A trapped particle with a non-parabolic dispersion

(a) A particle on the line has the energy K + x², with ħ = 1 and K = 9p⁶ − 2p³, where p is its momentum. Enclose its lowest level, written E₀.
(b) As in (a), with K = 9p⁶ − 9p³.

Bounds are rounded outwards (lower ones down, upper ones up). Gaps and percentages come from the rounded numbers as printed.

(a) In momentum space the trap acts as the kinetic energy and K as the potential. Renaming p as x gives H = −d²/dx² + V. Here V = 9x⁶ − 2x³.

For real W(x), integrating ‖ψ′ + Wψ‖² by parts gives H = A†A + U, with A = d/dx + W and U = V + W′ − W². As A†A ≥ 0, E₀ ≥ inf U, and a number lies under U if the difference can be written with no negative term.

With W = ax, U = 9x⁶ − 2x³ − a²x² + a, and inf U is largest near a = 1.36. For W = 3x/2,
  W′ = 3/2 and W² = 9x²/4
  U = 9x⁶ − 2x³ − 9x²/4 + 3/2
  U − 1/2 = 9x⁶ − 2x³ − 9x²/4 + 1 = (x + 1/2)²[(x − 2/3)²[9(x + 1/6)² + 1121/572] + (2597/572)(x − 599/1113)²] + (225/848)(x − 19/15)² ≥ 0
so E₀ ≥ 1/2 = 0.5.

With W = bx³ + ax, U = (9 − b²)x⁶ − 2abx⁴ − 2x³ + (3b − a²)x² + a, and inf U is largest near a = 1.58 and b = 1.75. For W = 7x³/4 + 19x/12,
  W′ = 21x²/4 + 19/12 and W² = 49x⁶/16 + 133x⁴/24 + 361x²/144
  U = 95x⁶/16 − 133x⁴/24 − 2x³ + 395x²/144 + 19/12
  U − 19/12 = 95x⁶/16 − 133x⁴/24 − 2x³ + 395x²/144 = (95/16)x²(x² − 7/12)² + (133/96)x²(x − 96/133)² + 29x²/34048 ≥ 0
so E₀ ≥ 19/12 > 1.58.

Upper bound. The mean energy of any trial state is at least E₀. Take ψ = φ = e^(−3x²/2), so that ψ′/φ = −3x. Averaging over the normalized φ², x is Gaussian with mean 0 and variance 1/6, so ⟨x²⟩ = 1/6, ⟨x³⟩ = 0 and ⟨x⁶⟩ = 5/72. Then
  kinetic = ⟨9x²⟩ = 3/2
  potential = ⟨9x⁶ − 2x³⟩ = 5/8
and E₀ ≤ 3/2 + 5/8 = 17/8 < 2.13.

So 1.58 ≤ E₀ ≤ 2.13, a gap of 27% of the zero-point energy (2.07). Numerically (uncertified) E₀ ≈ 1.955. On the same scale the lower bounds 0.50 and 1.58 miss it by 70% and 18%, and the upper by 8.5%.

(b) Here V = 9x⁶ − 9x³.

With W = ax³, U = (9 − a²)x⁶ − 9x³ + 3ax², and inf U is largest near a = 1.58. For W = 2x³,
  W′ = 6x² and W² = 4x⁶
  U = 5x⁶ − 9x³ + 6x²
  U = x²(x − 3/4)²[5(x + 3/4)² + 11/2] + (1/8)x²(x − 3)² + 51x²/256 ≥ 0
so E₀ ≥ 0.

With W = kx³ + bx + a, U = (9 − k²)x⁶ − 2bkx⁴ − (2ak + 9)x³ + (3k − b²)x² − 2abx + b − a², and inf U is largest near a = −0.567, b = 1.09 and k = 1.86. For W = 9x³/5 + 4x/5 − 2/5,
  W′ = 27x²/5 + 4/5 and W² = 81x⁶/25 + 72x⁴/25 − 36x³/25 + 16x²/25 − 16x/25 + 4/25
  U = 144x⁶/25 − 72x⁴/25 − 189x³/25 + 119x²/25 + 16x/25 + 16/25
  U − 3/5 = (x − 5/6)²[(x + 1/12)²[(144/25)(x + 3/4)² + 2/5] + 4(x + 23/600)² + 253/120000] + (1/64)(x + 281/450)² + 1459/135000 ≥ 0
so E₀ ≥ 3/5 = 0.6.

Upper bound. Take ψ = φ = e^(−3(x − 1/4)²/2), so that ψ′/φ = 3/4 − 3x. Averaging over the normalized φ², x is Gaussian with mean 1/4 and variance 1/6, so ⟨x⟩ = 1/4, ⟨x²⟩ = 11/48, ⟨x³⟩ = 9/64 and ⟨x⁶⟩ = 5809/36864. Then
  kinetic = ⟨9x² − 9x/2 + 9/16⟩ = 33/16 − 9/8 + 9/16 = 3/2
  potential = ⟨9x⁶ − 9x³⟩ = 5809/4096 − 81/64 = 625/4096
and E₀ ≤ 3/2 + 625/4096 = 6769/4096 < 1.66.

So 0.60 ≤ E₀ ≤ 1.66, a gap of 30% of the zero-point energy (3.58). Numerically (uncertified) E₀ ≈ 1.334. On the same scale the lower bounds 0.00 and 0.60 miss it by 37% and 21%, and the upper by 9.1%.